Classical Heisenberg spins on the square-kagome lattice, with J₁, J₂ and J₅

The infinite square-kagome lattice has sites (−1,−1), (1,−1), (−1,1), (1,1) of type A and (3,0), (0,3) of type B, repeated with periods (6,0) and (0,6), with metric R² = x² + y². Each site has a classical unit vector S in three dimensions, and H = Σ J Sᵢ·Sⱼ, counting each pair once, with couplings labelled by symmetry class.

class | R² | example | pairs per site
1 | 4 | (−1,1) to (1,1), A–A | 2/3
2 | 5 | (1,1) to (3,0), A–B | 4/3
5 | 17 | (1,1) to (−3,0), A–B | 4/3

Bound the ground-state energy per site, E₀, for (J₁, J₂, J₅) = (−20, −16, 5), (12, 7, 6), (5, 1, 1) and (6, 1, −2).

Decimal bounds are rounded outwards (lower ones down, upper ones up). Gaps come from the printed bounds.

The Luttinger–Tisza method relaxes |S| = 1 on every site to ⟨|S|²⟩ = 1 on average. The energy is then a quadratic form in Fourier modes, so E₀ ≥ min λ(k), where λ is the lowest eigenvalue of Λ = ½ Σ J e^(ik·r), summed over the separations r from one sublattice to another. Here k·r = ux + vy, and the sublattices are those of (1,1), (1,−1), (−1,1), (−1,−1), (0,3) and (3,0). The nonzero upper entries are
Λ₁₂ = Λ₃₄ = (1/2)J₁ e^(−2iv)
Λ₁₃ = Λ₂₄ = (1/2)J₁ e^(−2iu)
Λ₁₅ = (1/2)J₂ e^(i(−u+2v)) + (1/2)J₅ e^(i(−u−4v))
Λ₁₆ = (1/2)J₂ e^(i(2u−v)) + (1/2)J₅ e^(i(−4u−v))
Λ₂₅ = (1/2)J₂ e^(i(−u−2v)) + (1/2)J₅ e^(i(−u+4v))
Λ₂₆ = (1/2)J₂ e^(i(2u+v)) + (1/2)J₅ e^(i(−4u+v))
Λ₃₅ = (1/2)J₂ e^(i(u+2v)) + (1/2)J₅ e^(i(u−4v))
Λ₃₆ = (1/2)J₂ e^(i(−2u−v)) + (1/2)J₅ e^(i(4u−v))
Λ₄₅ = (1/2)J₂ e^(i(u−2v)) + (1/2)J₅ e^(i(u+4v))
Λ₄₆ = (1/2)J₂ e^(i(−2u+v)) + (1/2)J₅ e^(i(4u+v))

Symmetric points of the zone, with some exact eigenvalues, are:
k₁ = (0°, 0°): −J₁, 0 (×3), and two more
k₂ = (30°, 0°): −J₁, J₂ − J₅, 0, J₅ − J₂, and two more
k₃ = (30°, 30°): −J₁, J₂ − J₅ (×2), J₅ − J₂ (×2), J₁

For (−20, −16, 5), in terms of each class's mean C = ⟨Sᵢ·Sⱼ⟩, the energy per site is E = −(40/3)C₁ − (64/3)C₂ + (20/3)C₅ ≥ −124/3. A squared sum of the spins a, b, c, … of a cluster is never negative, and averaging it over the cluster's symmetry images constrains these means. Brackets give the classes of its pairs. Elaborate squares can do better than simple ones, but are listed only where they match the best bound from λ.
On the triangle a (3,0), b (−1,1), c (1,1) [bc in class 1; ac in 2; ab in 5], ⟨|2c − a − b|²⟩ = 6 − 4C₁ − 4C₂ + 2C₅, so L₁ = 3 − 2C₁ − 2C₂ + C₅ ≥ 0. So E + 28 = (20/3)L₁ + 8(1 − C₂) ≥ 0.
In floating point, λ = −28.4932, −24.8661, −21 at the symmetric points. The least found is −28.4932, at k₁. That is weaker than the bound so far. The eigenvector at (0°, 0°) would need |S|² in about the ratio 1 : 1 : 1 : 1 : 0.60 : 0.60 on the sublattices.
Lyons and Kaplan fix ⟨|S|²⟩ on each type of site, so a shift of Λ’s diagonal that sums to zero costs unit spins nothing. Adding 3 on A and −6 on B lifts the least λ to −28, at k₁.
Collinear spins at azimuth k·r + φ on the site at r (one φ for each sublattice), with k = (0°, 0°), φ = (0°, 0°, 0°, 0°, 0°, 0°), all at polar angle 90° (as whenever none is given), have C = (1, 1, 1) and E = −28. So E₀ = −28. Relative to the size of the upper bound, the gaps were 48% (bonds) and 0 (squares).

For (12, 7, 6), E = 8C₁ + (28/3)C₂ + 8C₅ ≥ −76/3.
On the triangle a (1,−1), b (−3,0), c (1,1) [ac in 1; ab, bc in 5], L₂ = ⟨|a + b + c|²⟩ = 3 + 2C₁ + 4C₅ ≥ 0.
On (1,−1), (3,0), (1,1) [ac in 1; ab, bc in 2], L₃ = ⟨|a + b + c|²⟩ = 3 + 2C₁ + 4C₂ ≥ 0.
On the sites of L₃, ⟨|a + 2b + c|²⟩ = 6 + 2C₁ + 8C₂, so L₄ = 3 + C₁ + 4C₂ ≥ 0. So E + 13 = 2L₂ + (5/3)L₃ + (2/3)L₄ ≥ 0.
Here λ = −13.3391, −12, −12 at the symmetric points. The least found is −13.3391, at k₁. That is weaker than the bound so far. The eigenvector at (0°, 0°) would need |S|² = (0.5173, 0.5173, 0.5173, 0.5173, 1.9654, 1.9654) on the sublattices.
Adding −9/13 on A and 18/13 on B lifts the least λ to −12.6963, at k₁. A grid of N steps along each reciprocal period misses at most B(2π/N)²/8, where B sums bounds on Λ's second derivatives in those phases. With B = 124/9, the grid N = 8192 (refined only where needed, in interval arithmetic) has the least λ = −12.6963, and so proves E₀ ≥ −12.6964, in 3 s.
Coplanar spins with k = (0°, 0°), φ = (0°, −114.4°, −114.4°, 0°, 122.8°, 122.8°) have C = (−0.41310, −0.54171, −0.54171) and E ≤ −12.6944. So −12.6964 ≤ E₀ ≤ −12.6944. The gaps were 99.6% (bonds), 2.4% (squares) and 0.016% (Lyons–Kaplan).

For (5, 1, 1), E = (10/3)C₁ + (4/3)C₂ + (4/3)C₅ ≥ −6. Better, E + 4 = (1/3)L₂ + (1/3)L₃ + 2(1 + C₁) ≥ 0.
Here λ = −5, −5, −5 at the symmetric points. The least found is −5, at every k sampled. That is weaker than the bound so far.
Adding 7/5 on A and −14/5 on B lifts the least λ to −18/5, at every k sampled. With B = 20/9, the grid N = 512 has the least λ = −18/5, and so proves E₀ ≥ −3.6001, in 10 s.
Coplanar spins with k = (0°, 0°), φ = (0°, 156.9°, 156.9°, 0°, −101.5°, −101.5°) have C = (−0.91982, −0.20022, −0.20022) and E ≤ −3.5999. So −3.6001 ≤ E₀ ≤ −3.5999. The gaps were 67% (bonds), 11% (squares) and 0.0056% (Lyons–Kaplan, all from the grid and rounding).

For (6, 1, −2), E = 4C₁ + (4/3)C₂ − (8/3)C₅ ≥ −8.
On the sites of L₂, L₅ = ⟨|2a − b + 2c|²⟩ = 9 + 8C₁ − 8C₅ ≥ 0.
On the sites of L₃, L₆ = ⟨|2a + b + 2c|²⟩ = 9 + 8C₁ + 8C₂ ≥ 0. So E + 9/2 = (1/3)L₅ + (1/6)L₆ ≥ 0.
Here λ = −6, −6, −6 at the symmetric points. The least found is −6, at every k sampled. That is weaker than the bound so far.
Adding 3/2 on A and −3 on B lifts the least λ to −9/2, at every k sampled.
Coplanar spins with k = (28.5°, 28.5°), φ = (0°, −149.8°, −149.8°, 60.4°, −149.8°, −149.8°) have C = (−0.89259, −0.22053, 0.22896) and E ≤ −4.4749. Noncoplanar spins with k = (30°, 30°), φ = (0°, 150°, −30°, −60°, 105°, −165°) and polar angles (159.3°, 20.7°, 20.7°, 159.3°, 90°, 90°) have C = (−0.87505553, −0.24994446, 0.24994446) and E ≤ −4.4999. So −9/2 ≤ E₀ ≤ −4.4999. The gaps were 78% (bonds) and 0.0022% (squares, at the level of rounding).